Stability against breakup of charges (−2, +5, −1, −2) of masses (3, 2, 1.5, 1)

Four point charges move in continuous three-dimensional space, with H = Σ pᵢ²/2mᵢ + Σᵢ<ⱼ qᵢqⱼ/rᵢⱼ and ħ = 1. Particles 1 to 4 have charges −2, +5, −1, −2 and masses 3, 2, 1.5, 1. E is the bottom of the spectrum, at zero total momentum. Labels such as 12 name groups of particles. Is there a bound state, and by how much?

All bounds are rounded outwards (lower ones down, upper ones up). Percentages come from the printed numbers and, except the first trial function's, are rounded down.

By the HVZ theorem the continuum starts at the lowest breakup into two fragments. A trial energy proves binding only against lower bounds on those. A fragment with no attraction counts as 0, and a pair with attraction −g/r and ν = 1/mᵢ + 1/mⱼ has −g²/(2ν). Triples are bounded below by a verified local energy (Barta) or by their pairs. Upper bounds come from Gaussians or from their own breakups. Rounded outwards:
12: g = 10, ν = 5/6, energy −60
23: g = 5, ν = 7/6, energy [−10.715, −10.714]
24: g = 10, ν = 1.5, energy [−33.334, −33.333]
123: [−65.286, −65.164], at least 8.6% below its pair 12
124: [−76.021, −75.871], at least 26% below its pair 12
234: [−38.632, −38.561], at least 15% below its pair 24

The breakups are:
fragments | their charges | energy
124 + 3 | +1, −1 | [−76.021, −75.871]
123 + 4 | +2, −2 | [−65.286, −65.164]
12 + 34 | +3, −3 | −60
234 + 1 | +2, −2 | [−38.632, −38.561]
13 + 24 | −3, +3 | [−33.334, −33.333]
14 + 23 | −4, +4 | [−10.715, −10.714]
134 + 2 | −5, +5 | 0
The lowest is 124 + 3. If the lowest breakup has oppositely charged fragments, their 1/r tail binds them. Here every breakup is of that type. So the system is bound whatever a trial function gives.

A first trial function is exp(−Σ aᵢⱼrᵢⱼ²), with a₁₂ = 39, a₂₃ = 0.28, a₂₄ = 5.7 and the rest zero. Its kinetic energy is (3/2)Σaν ≈ (3/2)(39 × 5/6 + 0.28 × 7/6 + 5.7 × 1.5) ≈ 62.1. Each ⟨1/r⟩ is √(8/(πΩ)), where Ω is the pair's resistance in a network of conductances aᵢⱼ: Ω₁₂ = 0.02564, Ω₁₃ = 3.597, Ω₁₄ = 0.2011, Ω₂₃ = 3.571, Ω₂₄ = 0.1754, Ω₃₄ = 3.747. The potential energy is −10 × 9.966 + 2 × 0.8414 + 4 × 3.558 − 5 × 0.8445 − 10 × 3.810 + 2 × 0.8244 ≈ −124.4. The total, about −62.3, is 18% short of −76.021.

Sums of such Gaussians, with every aᵢⱼ locally optimized as a random search adds terms, under a growing cap on their widths, give in ball arithmetic the upper bounds U. Margins are relative, and rounded down.
Gaussians | U | margin below −76.021 | below −75.871 (no proof) | seconds
1 | −63.8 | −16.1% | −16.0% | 0.02
3 | −73.6 | −3.19% | −3.00% | 0.05
8 | −76.0 | −0.0277% | 0.170% | 0.2
20 | −76.601 | 0.762% | 0.962% | 0.6
60 | −76.775 | 0.991% | 1.19% | 1.7
200 | −76.791 | 1.01% | 1.21% | 8.0

U first passes −76.021 with 20 Gaussians. The system is bound, by at least 0.770. A separate splitting of H into triples gives E ≥ −77.44, so the binding energy is at most 1.57.

In the last trial state (⟨1/r⟩ is rounded so as to raise the energy, and ⟨r⟩ is uncertified):
pairs | qᵢqⱼ | ⟨1/r⟩ | ⟨r⟩ | ⟨r⟩ of the pair alone
12 | −10 | 11.714 | 0.129 | 0.125
13 | +2 | 1.8482 | 0.857 | –
14 | +4 | 4.3533 | 0.319 | –
23 | −5 | 1.9101 | 0.855 | 0.350
24 | −10 | 5.1148 | 0.302 | 0.225
34 | +2 | 1.5779 | 0.918 | –